# One sum-of-squares proof for a whole range of a parameter: one Si–C π bond and one unpaired electron of SiC⁻ at 1.48 Å

SiC⁻, with its nuclei 1.48 Å apart along z. We keep 3 electrons in 3 localized ROHF/cc-pVDZ orbitals of the doublet, and freeze the other 18. Filled in the mean field: 1 = π(Si–C). Half filled: 2 = sp(C). Empty: 3 = π*(Si–C). Only the repulsion integrals that round to at least 20 millihartree in size are kept, and the mean field of the others is included in h.

H = Σ h_pq E_pq + ½ Σ (pq|rs) (E_pq E_rs − δ_qr E_ps), where E_pq = a†_p↑ a_q↑ + a†_p↓ a_q↓. It is defined by these rounded integrals, in units of 5 millihartree, with h_pq = h_qp and (pq|rs) = (qp|rs) = (rs|pq). Any others are zero.
h11 = −174, h22 = −195, h33 = −115, h13 = 38
(11|11) = 80, (11|22) = 78, (11|33) = 75, (22|22) = 112, (22|33) = 76, (33|33) = 78
(12|12) = 4, (13|13) = 20, (23|23) = 5
(11|13) = −13, (22|13) = −25, (33|13) = −10

Bounds in tables are rounded outwards, and gaps and percentages come from the printed numbers. Means, estimates and other approximate numbers below are rounded one at a time, so a list of them can miss its exact total in the last digit, and one that shows as zero may just be small.

Write E12 for E_pq with p = 1 and q = 2, n1 = E11, T12 = E12 + E21 and d1 = n1 (n1 − 1)/2. Consider H + λW for 0 ≤ λ ≤ 1, with
W = −288 − 18 n1 + 13 n2 + 88.5 n3 − H
At λ = 1 this replaces H by its spin-averaged Fock operator, with a constant that keeps the mean-field energy fixed. Perturbation theory follows this path backwards, starting at λ = 1 and switching the correlation on. Let E(λ) be the lowest energy of 3 electrons in a doublet with the symmetry of the configurations below, which H and W don't connect to any others. Bounds on a grid of values give only the chords between them. The aim is a curved lower bound for every λ at once, by interpolating between sums of squares for the two ends.

## The matrices

Use these orthogonal configurations, where |2↑0⟩ means a†_1↑ a†_1↓ a†_2↑ acting on the vacuum, and so on:
φ1 = |2↑0⟩
φ2 = |↑↓↑⟩ − |↓↑↑⟩
φ3 = 2|↑↑↓⟩ − |↑↓↑⟩ − |↓↑↑⟩
φ4 = |0↑2⟩
Their squared norms form the diagonal matrix G = (1, 2, 6, 1). Measure all energies from −311. The lower triangle of ⟨φi|H + 311|φj⟩, which we now call H, is
φ1: 0
φ2: 0, 95
φ3: 0, 45, 387
φ4: 20, −3, −9, 111
and that of ⟨φi|W|φj⟩ is
φ1: 0
φ2: 0, 118
φ3: 0, −45, 252
φ4: −20, 3, 9, 102

## Upper bounds

Any fixed vector x of coefficients has an energy that is linear in λ, and so gives an upper bound for every λ. Diagonalize numerically at the start, the middle and the end, and scale and round each ground state:
x = (50, 0, 0, −9) gives E(λ) ≤ (−9009 + 26262 λ)/2581 ≈ −3.49 + 10.18 λ
x = (50, 0, 0, −3) gives E(λ) ≤ (−5001 + 6918 λ)/2509 ≈ −1.99 + 2.76 λ
x = (1, 0, 0, 0) gives E(λ) ≤ 0

## The two ends, and the chord

A symmetric matrix is a sum of squares if Gaussian elimination meets only positive pivots, since each step completes one square. Take energies just under the computed ones at the ends, and lower them by small margins that are chosen later:
M = H + 3.53 G has pivots of about 3.5, 102, 388 and 0.98.
N = H + W + 0.03 G has pivots of about 0.030, 213, 639 and 213.
So (1 − λ) M + λ N is a sum of squares too, and E(λ) ≥ −3.53 + 3.5 λ. This says that E is concave. At λ = ½ the chord is about 1.17 below the upper bound, with both rounded outwards as in the table at the end, so there may be room to add κ λ(1 − λ), with κ up to about 4.68.

## Adding a curvature

Multiplying the linear terms by (1 − λ) + λ = 1 gives
(1 − λ) M + λ N − κ λ(1 − λ) G = (1 − λ)² M + λ² N + λ(1 − λ)(M + N − κG).
So it is enough that M + N − κG be positive. But M + N is twice the matrix at λ = ½, measured from the chord, so this allows only about half the room. Here and below, we find the largest κ that works by diagonalizing numerically, and round it down. With κ = 2.32 its pivots are about 1.2, 310, 1027 and 2.6.

## Interpolating inside the squares

The other half is lost because (1 − λ)² M + λ² N doesn't vanish on the ground state at λ. Let A and B be the square roots (G^(−½) M G^(−½))^½ G^½ and (G^(−½) N G^(−½))^½ G^½, so that AᵀA = M and BᵀB = N. A nearly annihilates the first ground state and B the last, so if those states are similar, A and B map a state in between to nearly opposite vectors, and C = (1 − λ) A + λ B nearly annihilates it. For any A and B, the matrix above equals
CᵀC + (1 − λ)² (M − AᵀA) + λ² (N − BᵀB) + λ(1 − λ)(M + N − AᵀB − BᵀA − κG).
To leave room for rounding them to one decimal, use M − 0.02 G and N − 0.02 G under the square roots, and multiply A by 0.94 and B by 0.97. Those multiples of G are the margins. To find them and the two factors, we back off in small steps until M − AᵀA and N − BᵀB are positive. We keep the first choice that works, which need not give the best bound. The rows of A are then
(0.4, 0, 0.1, 1.7)
(0, 9.4, 2, −0.1)
(0, 1.1, 18.9, −0.2)
(1.7, −0.2, −0.4, 9.9)
and those of B are
(0.1, 0, 0, 0)
(0, 14.2, 0, 0)
(0, 0, 24.5, 0)
(0, 0, 0, 14.2)

M − AᵀA has pivots of about 0.48, 12, 44 and 0.10, and N − BᵀB of about 0.020, 11, 39 and 11. The lower triangle of M + N − AᵀB − BᵀA is
φ1: 3.48
φ2: 0, 48.16
φ3: −0.01, −10.35, 121.26
φ4: −4.31, 1.26, 1.58, 46.4
Subtracting κG with κ = 3.05 leaves pivots of about 0.43, 42, 100 and 0.080. That is 65% of the room.

## Result

All the pivots' signs were checked in exact arithmetic, so for every λ from 0 to 1 it is proved that, measured from −311,
E(λ) ≥ −3.53 + 3.5 λ + 3.05 λ(1 − λ).
The table compares this with the best of the three upper bounds, and with diagonalizing in floating point, which isn't part of the proof.

| λ | chord | lower bound | upper bound | computed E |
| --- | --- | --- | --- | --- |
| 0 | −3.53 | −3.53 | −3.49 | −3.50 |
| 0.25 | −2.66 | −2.09 | −1.30 | −1.63 |
| 0.5 | −1.78 | −1.02 | −0.61 | −0.62 |
| 0.75 | −0.91 | −0.34 | 0.00 | −0.13 |
| 1 | −0.03 | −0.03 | 0.00 | 0.00 |

# The same method for 3 electrons in 3 orbitals of SiC⁻ at 2.30 Å

SiC⁻, with its nuclei 2.30 Å apart along z. We keep 3 electrons in 3 localized ROHF/cc-pVDZ orbitals of the doublet, and freeze the other 18. Filled in the mean field: 1 = π(Si–C). Half filled: 2 = σ(Si–C). Empty: 3 = π*(Si–C). Only the repulsion integrals that round to at least 20 millihartree in size are kept, and the mean field of the others is included in h.

H = Σ h_pq E_pq + ½ Σ (pq|rs) (E_pq E_rs − δ_qr E_ps), where E_pq = a†_p↑ a_q↑ + a†_p↓ a_q↓. It is defined by these rounded integrals, in units of 5 millihartree, with h_pq = h_qp and (pq|rs) = (qp|rs) = (rs|pq). Any others are zero.
h11 = −132, h22 = −162, h33 = −123, h13 = 28
(11|11) = 62, (11|22) = 64, (11|33) = 66, (22|22) = 90, (22|33) = 73, (33|33) = 75
(13|13) = 24
(11|13) = −7, (22|13) = −20, (33|13) = −14

Consider H + λW for 0 ≤ λ ≤ 1, with
W = −235 − 6 n1 + 11 n2 + 58 n3 + T13 − H
At λ = 1 this replaces H by its spin-averaged Fock operator, with a constant that keeps the mean-field energy fixed. Perturbation theory follows this path backwards, starting at λ = 1 and switching the correlation on. Let E(λ) be the lowest energy of 3 electrons in a doublet with the symmetry of the configurations below, which H and W don't connect to any others.

## The matrices

Use these orthogonal configurations, where |2↑0⟩ means a†_1↑ a†_1↓ a†_2↑ acting on the vacuum, and so on:
φ1 = |2↑0⟩
φ2 = |↑↓↑⟩ − |↓↑↑⟩
φ3 = 2|↑↑↓⟩ − |↑↓↑⟩ − |↓↑↑⟩
φ4 = |0↑2⟩
Their squared norms form the diagonal matrix G = (1, 2, 6, 1). Measure all energies from −236. The lower triangle of ⟨φi|H + 236|φj⟩, which we now call H, is
φ1: 0
φ2: −1, 20
φ3: −3, 72, 204
φ4: 24, 6, 18, 49
and that of ⟨φi|W|φj⟩ is
φ1: 0
φ2: 0, 108
φ3: 0, −72, 180
φ4: −24, −7, −21, 79

## Upper bounds

Diagonalize numerically at the start, the middle and the end, and scale and round each ground state:
x = (50, 2, 2, −21) gives E(λ) ≤ (−30135 + 88167 λ)/2973 ≈ −10.14 + 29.66 λ
x = (50, 1, 1, −7) gives E(λ) ≤ (−14767 + 21207 λ)/2557 ≈ −5.78 + 8.29 λ
x = (1, 0, 0, 0) gives E(λ) ≤ 0

## The two ends, and the chord

Take energies just under the computed ones at the ends, and lower them by small margins that are chosen later:
M = H + 10.19 G has pivots of about 10, 40, 137 and 0.17.
N = H + W + 0.06 G has pivots of about 0.060, 111, 212 and 128.
So (1 − λ) M + λ N is a sum of squares too, and E(λ) ≥ −10.19 + 10.13 λ. At λ = ½ the chord is about 3.51 below the upper bound, with both rounded outwards as in the table at the end, so there may be room to add κ λ(1 − λ), with κ up to about 14.04.

## Adding a curvature

Multiplying the linear terms by (1 − λ) + λ = 1 gives
(1 − λ) M + λ N − κ λ(1 − λ) G = (1 − λ)² M + λ² N + λ(1 − λ)(M + N − κG).
So it is enough that M + N − κG be positive. With κ = 6.92 its pivots are about 3.3, 153, 567 and 0.56.

## Interpolating inside the squares

Let A and B be the square roots (G^(−½) M G^(−½))^½ G^½ and (G^(−½) N G^(−½))^½ G^½, so that AᵀA = M and BᵀB = N.
To leave room for rounding them to one decimal, use M − 0.02 G and N − 0.02 G under the square roots, and multiply A by 0.97 and B by 0.94. The rows of A are then
(1.3, −0.3, −0.8, 2.8)
(−0.2, 5.5, 4.7, 0.3)
(−0.3, 2.7, 15, 0.6)
(2.8, 0.5, 1.4, 6.9)
and those of B are
(0.1, −0.1, −0.3, 0)
(−0.1, 10.6, 0, 0)
(−0.1, 0, 18.4, −0.1)
(0, 0, −0.1, 10.6)

M − AᵀA has pivots of about 0.53, 2.5, 6.5 and 0.098, and N − BᵀB of about 0.030, 16, 2.7 and 16. The lower triangle of M + N − AᵀB − BᵀA is
φ1: 9.89
φ2: 1.1, 51.84
φ3: 2.24, −27.62, 97.3
φ4: −5.9, −2.93, −7.85, 41.09
Subtracting κG with κ = 8.72 leaves pivots of about 1.2, 33, 14 and 0.063. That is 62% of the room.

## Result

All the pivots' signs were checked in exact arithmetic, so for every λ from 0 to 1 it is proved that, measured from −236,
E(λ) ≥ −10.19 + 10.13 λ + 8.72 λ(1 − λ).
The table compares this with the best of the three upper bounds, and with diagonalizing in floating point, which isn't part of the proof.

| λ | chord | lower bound | upper bound | computed E |
| --- | --- | --- | --- | --- |
| 0 | −10.19 | −10.19 | −10.13 | −10.16 |
| 0.25 | −7.66 | −6.03 | −3.70 | −4.57 |
| 0.5 | −5.13 | −2.95 | −1.62 | −1.66 |
| 0.75 | −2.60 | −0.96 | 0.00 | −0.37 |
| 1 | −0.06 | −0.06 | 0.00 | −0.03 |

# The same method for one N–O σ bond and two lone pairs of the nitrite ion with its N–O3 bond stretched to 2.20 Å

The nitrite ion (NO₂⁻, SMILES O=N[O-], with its heavy atoms numbered from the left), with its N–O3 bond stretched from 1.27 to 2.20 Å. It lies in the xy plane. We keep 6 electrons in 4 delocalized RHF/6-31G* orbitals, named by their main parts, and freeze the other 18. Filled in the mean field: 1 = σ(N–O3) + p(O1), 2 = pz(O3), 3 = σ(N–O3) − p(O1). Empty: 4 = σ*(N–O3). Only the repulsion integrals that round to at least 30 millihartree in size are kept, and the mean field of the others is included in h.

H = Σ h_pq E_pq + ½ Σ (pq|rs) (E_pq E_rs − δ_qr E_ps), where E_pq = a†_p↑ a_q↑ + a†_p↓ a_q↓. It is defined by these rounded integrals, in units of 5 millihartree, with h_pq = h_qp and (pq|rs) = (qp|rs) = (rs|pq). Any others are zero.
h11 = −436, h22 = −414, h33 = −402, h44 = −410, h13 = −13, h14 = 19, h34 = 21
(11|11) = 113, (11|22) = 44, (11|33) = 97, (11|44) = 61, (22|22) = 154, (22|33) = 63, (22|44) = 122, (33|33) = 93, (33|44) = 78, (44|44) = 126
(13|13) = 34, (14|14) = 9, (24|24) = 6, (34|34) = 26
(11|13) = −15, (11|34) = 23, (22|13) = 14, (22|14) = −9, (22|34) = −35, (33|34) = 13, (44|13) = 18, (44|34) = −24
(13|14) = 12, (14|34) = 10

Consider H + λW for 0 ≤ λ ≤ 1, with
W = 20 T34
At λ = 1 this mixes orbitals 3 and 4, as an electric field would. Let E(λ) be the lowest energy of 6 electrons in a triplet with the symmetry of the configurations below, which H and W don't connect to any others.

## The matrices

Use these orthogonal configurations, where |2↑2↑⟩ means a†_1↑ a†_1↓ a†_2↑ a†_3↑ a†_3↓ a†_4↑ acting on the vacuum, and so on:
φ1 = |2↑2↑⟩
φ2 = |2↑↑2⟩
φ3 = |↑↑22⟩
Their squared norms form the diagonal matrix G = (1, 1, 1). Measure all energies from −1401. The lower triangle of ⟨φi|H + 1401|φj⟩, which we now call H, is
φ1: 0
φ2: −9, 37
φ3: 10, 12, 87
The nonzero elements of ⟨φi|W|φj⟩, with i ≥ j, are
W21 = −20

## Upper bounds

Diagonalize numerically at the start, the middle and the end, and scale and round each ground state:
x = (50, 13, −7) gives E(λ) ≤ (−10368 − 26000 λ)/2718 ≈ −3.81 − 9.57 λ
x = (20, 9, −3) gives E(λ) ≤ (−1308 − 7200 λ)/490 ≈ −2.67 − 14.69 λ
x = (25, 14, −4) gives E(λ) ≤ (−1000 − 14000 λ)/837 ≈ −1.19 − 16.73 λ

## The two ends, and the chord

Take energies just under the computed ones at the ends, and lower them by small margins that are chosen later:
M = H + 3.84 G has pivots of about 3.8, 20 and 1.2.
N = H + W + 17.95 G has pivots of about 18, 8.1 and 1.5.
So (1 − λ) M + λ N is a sum of squares too, and E(λ) ≥ −3.84 − 14.11 λ. At λ = ½ the chord is about 0.89 below the upper bound, with both rounded outwards as in the table at the end, so there may be room to add κ λ(1 − λ), with κ up to about 3.56.

## Adding a curvature

Multiplying the linear terms by (1 − λ) + λ = 1 gives
(1 − λ) M + λ N − κ λ(1 − λ) G = (1 − λ)² M + λ² N + λ(1 − λ)(M + N − κG).
So it is enough that M + N − κG be positive. With κ = 1.74 its pivots are about 20, 22 and 0.14.

## Interpolating inside the squares

Let A and B be the square roots (G^(−½) M G^(−½))^½ G^½ and (G^(−½) N G^(−½))^½ G^½, so that AᵀA = M and BᵀB = N.
To leave room for rounding them to one decimal, use M − 0.02 G and N − 0.02 G under the square roots, and multiply A by 0.94 and B by 0.94. The rows of A are then
(0.6, −1.4, 1.1)
(−1.4, 5.8, 0.8)
(1.1, 0.8, 8.9)
and those of B are
(2.1, −3.2, 1)
(−3.2, 6.1, 0.9)
(1, 0.9, 9.5)

M − AᵀA has pivots of about 0.31, 1.9 and 0.74, and N − BᵀB of about 2.3, 0.87 and 0.37. The lower triangle of M + N − AᵀB − BᵀA is
φ1: 8.11
φ2: −7.83, 14.63
φ3: 1.56, 3.21, 23.05
Subtracting κG with κ = 2.42 leaves pivots of about 5.7, 1.4 and 0.21. That is 68% of the room.

## Result

All the pivots' signs were checked in exact arithmetic, so for every λ from 0 to 1 it is proved that, measured from −1401,
E(λ) ≥ −3.84 − 14.11 λ + 2.42 λ(1 − λ).
The table compares this with the best of the three upper bounds, and with diagonalizing in floating point, which isn't part of the proof.

| λ | chord | lower bound | upper bound | computed E |
| --- | --- | --- | --- | --- |
| 0 | −3.84 | −3.84 | −3.81 | −3.82 |
| 0.25 | −7.37 | −6.92 | −6.34 | −6.62 |
| 0.5 | −10.90 | −10.29 | −10.01 | −10.02 |
| 0.75 | −14.43 | −13.97 | −13.73 | −13.83 |
| 1 | −17.95 | −17.95 | −17.92 | −17.92 |